A bulk donor with uniaxial chiral spin–orbit coupling, in a Zeeman field

In effective atomic units, H = ½p² + 1.5(σ_xp_x + σ_yp_y) + 0.2σ_zp_z − ½σ_z − 1/r, with Pauli matrices σ. Enclose E, the lowest level with J_z = L_z + σ_z/2 = 1/2, in the 3D continuum.

Bounds, including intermediate ones, are rounded outwards (lower ones down, upper ones up). Gaps and percentages come from the printed numbers.

Without the attraction, H₀ has the lowest band ½p² − √((1.5p_x)² + (1.5p_y)² + (0.2p_z − 0.5)²). At its minimum the spin makes an angle with the field whose cosine is 50/221, and the energy is E₀ = −1.5²/2 − 0.5²/4.42 ≈ −1.18156.

Absorbing the coupling into a matrix gauge field costs at most (0.04 + 2.25 + 2.25)/2, so the diamagnetic inequality gives E ≥ −0.5 − 2.27 − 0.5 = −3.27. Giving 0.2p² to the attraction puts its lowest level in this sector, n = 1, at −0.5/0.4. Then the band of H₀ − 0.2p² starts at −1.5²/1.2 − 0.6·0.5²/4.42 ≥ −1.9090. Together, E ≥ −3.1590. From above, the trial function e^(−λr) with nℓ, m, spin = 1s, 0, ↑ has ⟨H⟩ = 0.5λ² − λ − 0.5, and λ = 1 gives E ≤ −1.

To prove E ≥ ε, show that H − ε has no negative eigenvalue. For a share t of the kinetic energy, write H − ε = [t(p² + λ²)/2 − 1/r] + W. The bracket is diagonal in the Sturmians, which are Coulomb functions with the common exponent λ and ⟨1/r⟩ = 1, here times i^ℓ. Its entries are tλn − 1, with n = radial nodes + ℓ + 1, so only the first few are negative. If W ≥ 0, then W ≥ WP(PWP)⁻¹PW for any projector P (Aronszajn), and with P on a few Sturmians that leaves a finite matrix. For one function φ, with w = ⟨s, Wφ⟩ on each Sturmian s, the determinant changes sign, so that one negative eigenvalue is lifted, if ⟨φ, Wφ⟩ + Σw²/(tλn − 1) < 0. Sturmians left out of a table have w = 0.

Take t = 0.34, λ = 2.2 and ε = −2.57. Then the band of H₀ − 0.17p² starts at −1.5²/1.32 − 0.66·0.5²/4.42 ≥ −1.74188. That is at least ε + tλ²/2 = −1.7472, so W ≥ 0. For the single Sturmian φ with nℓ, m, spin = 1s, 0, ↑,
  Wφ = [1.452/r + 0.15 + 1.5(σ_xp_x + σ_yp_y) + 0.2σ_zp_z − ½σ_z]φ.
The table has each operator's element between s and φ at λ = 1. By scaling, w is their sum with the weights 0.15/2.2 ≈ 0.068182, 1.5, 0.2 and −0.5/2.2 ≈ −0.22727, plus 1.452 for s = φ.
s (nℓ, m, spin) | overlap | σ_xp_x + σ_yp_y | σ_zp_z | σ_z | w | tλn − 1 | w²/(tλn − 1)
1s, 0, ↑ | 1 | 0 | 0 | 1 | 1.293 | −0.252 | −6.634
2s, 0, ↑ | −√2/2 | 0 | 0 | −√2/2 | 0.1125 | 0.496 | 0.02552
2p, 1, ↓ | 0 | −1 | 0 | 0 | −1.500 | 0.496 | 4.536
2p, 0, ↑ | 0 | 0 | √2/2 | 0 | 0.1414 | 0.496 | 0.04031
The last column and ⟨φ, Wφ⟩ = 1.293 add up to −0.74 < 0. That lifts the bracket's only negative entry, so E ≥ −2.57.

A mixture φ = Σ c·s does better, at t = 0.32, λ = 1.8 and ε = −2.28. Then the band of H₀ − 0.16p² starts at −1.5²/1.36 − 0.68·0.5²/4.42 ≥ −1.69288. That covers ε + tλ²/2 = −1.7616. With ⟨X⟩ for ⟨s, Xφ⟩ at λ = 1.8,
  w = ⟨s, Wφ⟩ = 1.224·n·c + 0.66⟨1⟩ + 1.5⟨σ_xp_x + σ_yp_y⟩ + 0.2⟨σ_zp_z⟩ − 0.5⟨σ_z⟩.
s (nℓ, m, spin) | c | ⟨1⟩ | ⟨σ_xp_x + σ_yp_y⟩ | ⟨σ_zp_z⟩ | ⟨σ_z⟩ | w | tλn − 1 | w²/(tλn − 1)
1s, 0, ↑ | 20 | 11.11 | −7.000 | −0.7071 | 11.11 | 15.62 | −0.424 | −575.4
2s, 0, ↑ | 0 | −7.857 | 0 | 0 | −7.857 | −1.257 | 0.152 | 10.40
2p, 1, ↓ | 7 | 7.778 | −20.00 | 0 | −7.778 | −3.842 | 0.152 | 97.11
2p, 0, ↑ | −1 | −1.1111 | 0 | 14.142 | −1.1111 | 0.2026 | 0.152 | 0.27
3s, 0, ↑ | 0 | 0 | 4.041 | 0.4082 | 0 | 6.143 | 0.728 | 51.84
3p, 1, ↓ | 0 | −3.889 | 0 | 0 | 3.889 | −4.511 | 0.728 | 27.95
3p, 0, ↑ | 0 | 0.55556 | 0 | 0 | 0.55556 | 0.08889 | 0.728 | 0.011
3d, 1, ↓ | 0 | 0 | 1.4142 | −7.0000 | 0 | 0.7213 | 0.728 | 0.71
3d, 0, ↑ | 0 | 0 | 5.715 | −1.155 | 0 | 8.342 | 0.728 | 95.59
Here Σ cw = 285.3 and the last column sums to −291.5. Their total is negative, so E ≥ −2.28.

Now P takes all Sturmians with n ≤ N. The upper bound is Rayleigh–Ritz's in the same shells, with its own λ, and both are checked in interval arithmetic.
N | functions | λ | t | lower | upper | gap/binding | seconds, given λ
1 | 1 | 2.3 | 0.32 | −2.54 | −1.0 | 1.7 | 0.009
2 | 4 | 2.1 | 0.28 | −2.24 | −1.88 | 0.39 | 0.009
3 | 9 | 2.1 | 0.26 | −2.145 | −2.023 | 0.13 | 0.009
5 | 25 | 2.1 | 0.25 | −2.0983 | −2.0903 | 0.0088 | 0.01
7 | 49 | 2.1 | 0.25 | −2.09522 | −2.09477 | 4.9e-4 | 0.01
10 | 100 | 2.1 | 0.25 | −2.0950549 | −2.0950504 | 4.9e-6 | 0.02
14 | 196 | 2.1 | 0.25 | −2.0950532482 | −2.0950532383 | 1.1e-8 | 0.04
With E₀ = −2089/1768, the binding energy obeys 0.9134921523 ≤ E₀ − E ≤ 0.9134921623, and relative gaps use its lower end. The earlier lower bounds fall short of the best upper one by 129% (diamagnetic inequality), 116% (shared kinetic energy), 52% (one-function projection) and 20% (mixture).

Perturbation theory from −1/2 adds −0.5 at first order, and −2.27 (ℓ = 1) at second order. Its total, −3.27, is below the best lower bound by 129% of the binding energy.

Keeping only the lowest angular momenta, at N = 7 and the same λ, with t searched afresh:
max ℓ | its weight in ψ at N = 14 (uncertified) | lower | upper
0 | 0.5972 | −2.54 | −0.9
1 | 0.3062 | −2.23 | −1.94
2 | 0.0734 | −2.136 | −2.050
3 | 0.0175 | −2.1029 | −2.0863
4 | 0.0044 | −2.0972 | −2.0925

The best Ritz function's moments (uncertified), with the first trial's in brackets, are ⟨1/r⟩ ≈ 1.46 (1.00), ⟨r⟩ ≈ 0.987 (1.50), ⟨σ_xp_x + σ_yp_y⟩ ≈ −1.57 (0), ⟨σ_zp_z⟩ ≈ −0.0550 (0) and ⟨σ_z⟩ ≈ 0.357 (1.00).

Varying the Zeeman field:
Zeeman field | E₀ | binding at least | at most
0 | −1.125 | 0.84381 | 0.84383
0.25 | −1007/884 | 0.87953 | 0.87955
0.5 | −2089/1768 | 0.91349 | 0.91350
1 | −2389/1768 | 0.96909 | 0.96910
2 | −3589/1768 | 0.96208 | 0.96209
So the binding energy isn't monotonic in it.

The sector's lowest level of H + gσ_z is concave in g, and its slope is the mean ⟨σ_z⟩. So the chords between lower bounds at ±g and E ≤ −2.0950532383 enclose that mean.
g | lower at g | lower at −g | mean ≥ | ≤
0.1 | −2.0614156146 | −2.1326799150 | 0.336 | 0.377
0.01 | −2.0915079833 | −2.0986384161 | 0.3545 | 0.3586
0.002 | −2.0943409989 | −2.0957670935 | 0.35611 | 0.35693